The best shape of cluster for the depleted Kondo model on a two-dimensional net with 8-rings and four sites per cell at n = 1

Spin-½ electrons move on an infinite two-dimensional lattice with sites A, B, C and D in each cell. Each site i of kind B or C also has a localized spin ½, labelled i′. Each cell's bonds, with the far end's cell offset in brackets, are of two types:
  α: A–B, C–D
  β: B–D, C–A(1,0), C–A(0,1), D–B(1,1)
Each site has three bonds.

  H = −Σ_bonds t T_ij + Σ_sites J_K S_i·S_i′,

with T_ij = Σ_σ (c†_iσ c_jσ + h.c.) and S_i the spin at i. Here t = 1; J_K = 0 on A and D; J_K = 0.5 on B and C. There is n = 1 electron per site, and e is the ground-state energy per site.

Which of these clusters of four sites gives the highest lower bound on e? Sites are named by position, so B10 is site B of cell (1,0).
  (a) C00 D00 B11 D11
  (b) A00 B00 D00 B11
  (c) B00 C00 D00 B11
  (d) C00 D00 A01 A10
  (e) B00 C00 D00 A01
  (f) A00 B00 C00 D00

Bounds are rounded outwards (lower ones down, upper ones up). Gaps come from the printed numbers.

Averaging a ground state over the lattice's symmetries keeps its energy and gives equivalent terms equal means. The equivalent sites are A ~ D and B ~ C. So if a cluster operator h has the same total coefficient, for each type of term, as one cell of H, then 4e = ⟨h⟩, which is at least the lowest level λ of h over all sectors of particle number and Sᶻ. Particle–hole symmetry makes a chemical potential unnecessary. A cluster's means refer to the lowest state of h, or to a mixture if there are several. A cell has two α bonds and four β bonds, so with the sites numbered as listed, equal weights are:
cluster | bonds | shape | weight of a bond (α, β) | of a site (A, B)
(a) | α 12, β 23 34 | path | 2, 2 | 1, 1
(b) | α 12, β 23 34 | path | 2, 2 | 1, 1
(c) | α 23, β 13 34 | star | 2, 2 | 2, 2/3
(d) | α 12, β 13 14 | star | 2, 2 | 2/3, 2
(e) | α 23, β 13 24 | path | 2, 2 | 1, 1
(f) | α 12 34, β 24 | path | 1, 4 | 1, 1

Upper bounds come from trial states. Uncorrelated sites, filled at random so as to minimize just the on-site terms, have energy −0.1875. A Fermi sea among frozen local spins (a net spin of 0.25 per site) gives e ≤ −1.5226. Separate strips holding 5/6 of the bonds, in matrix-product states of bond dimension 50, give e ≤ −1.3516. A gap is the distance from a lower bound to −1.5226, relative to the energy −0.1875 + 1.5226 = 1.3351 gained over the uncorrelated sites.

N lists the particle numbers in one optimal mixture, with uncertified probabilities.
cluster | equal weights | optimized weights | gap | N | seconds
(a) | −2.2395 | −2.1262 | 45% | 4 | 0.1
(b) | −2.2395 | −2.1246 | 45% | 4 | <0.1
(c) | −1.8286 | −1.8286 | 23% | 4 | <0.1
(d) | −1.7357 | −1.7357 | 16% | 2 (0.066), 3 (0.267), 4 (0.333), 5 (0.267), 6 (0.067) | <0.1
(e) | −2.2395 | −2.2389 | 54% | 4 | <0.1
(f) | −2.2558 | −2.2389 | 54% | 4 | 0.1

Cluster (d) is best either way. Reweighting helps (b) most, by 0.1149.

The weights of (f) round to
  h = −2 T_12 − 4 T_24 + S_2·S_2′.
With 0, 1, 2, … electrons the lowest levels are about 0.00, −4.86, −8.955, −8.955, −8.955, −8.955, −8.955, −4.86, 0.00. The proved minimum gives e ≥ −8.9554/4 ≥ −2.2389.

The weights of (c) round to
  h = −2 T_23 − 4(T_13 + T_34)/2 + 0.67(S_1·S_1′ + S_4·S_4′)/2 + 0.33 S_2·S_2′.
The levels are about 0.00, −3.54, −6.93, −7.19, −7.314, −7.19, −6.93, −3.54, 0.00. The proved minimum gives e ≥ −7.3142/4 ≥ −1.8286.

For (d) the weights round to
  h = −2 T_12 − 4(T_13 + T_14)/2 + S_1·S_1′.
The levels are about 0.00, −3.86, −6.943, −6.943, −6.943, −6.943, −6.943, −3.86, 0.00. The proved minimum gives e ≥ −6.9428/4 = −1.7357.

The gap 0.2131 of (d) splits among the terms of H by the difference of their uncertified means:
term | coefficient per site | mean in the bound | in the best trial state | part of the gap
T_ij on α bonds | −0.5 | 1.1521 | 0.9712 | 0.090
T_ij on β bonds | −1 | 1.1521 | 1.0312 | 0.121
S_i·S_i′ on B and C | 0.25 | −0.0302 | −0.0231 | 0.002

Two shapes can share H, each adding its own λ. Pairing (d) with (a), (b), (c), (e) or (f) gains nothing at this precision.

Result: −1.7357 ≤ e ≤ −1.5226, a gap of 16%. The lower bound comes from cluster (d), as worked above.

With J_K tripled, the optimized bounds become (a) −2.1733, (b) −2.1547, (c) −2.0352, (d) −1.7703, (e) −2.2642 and (f) −2.2642, so the lead is unchanged.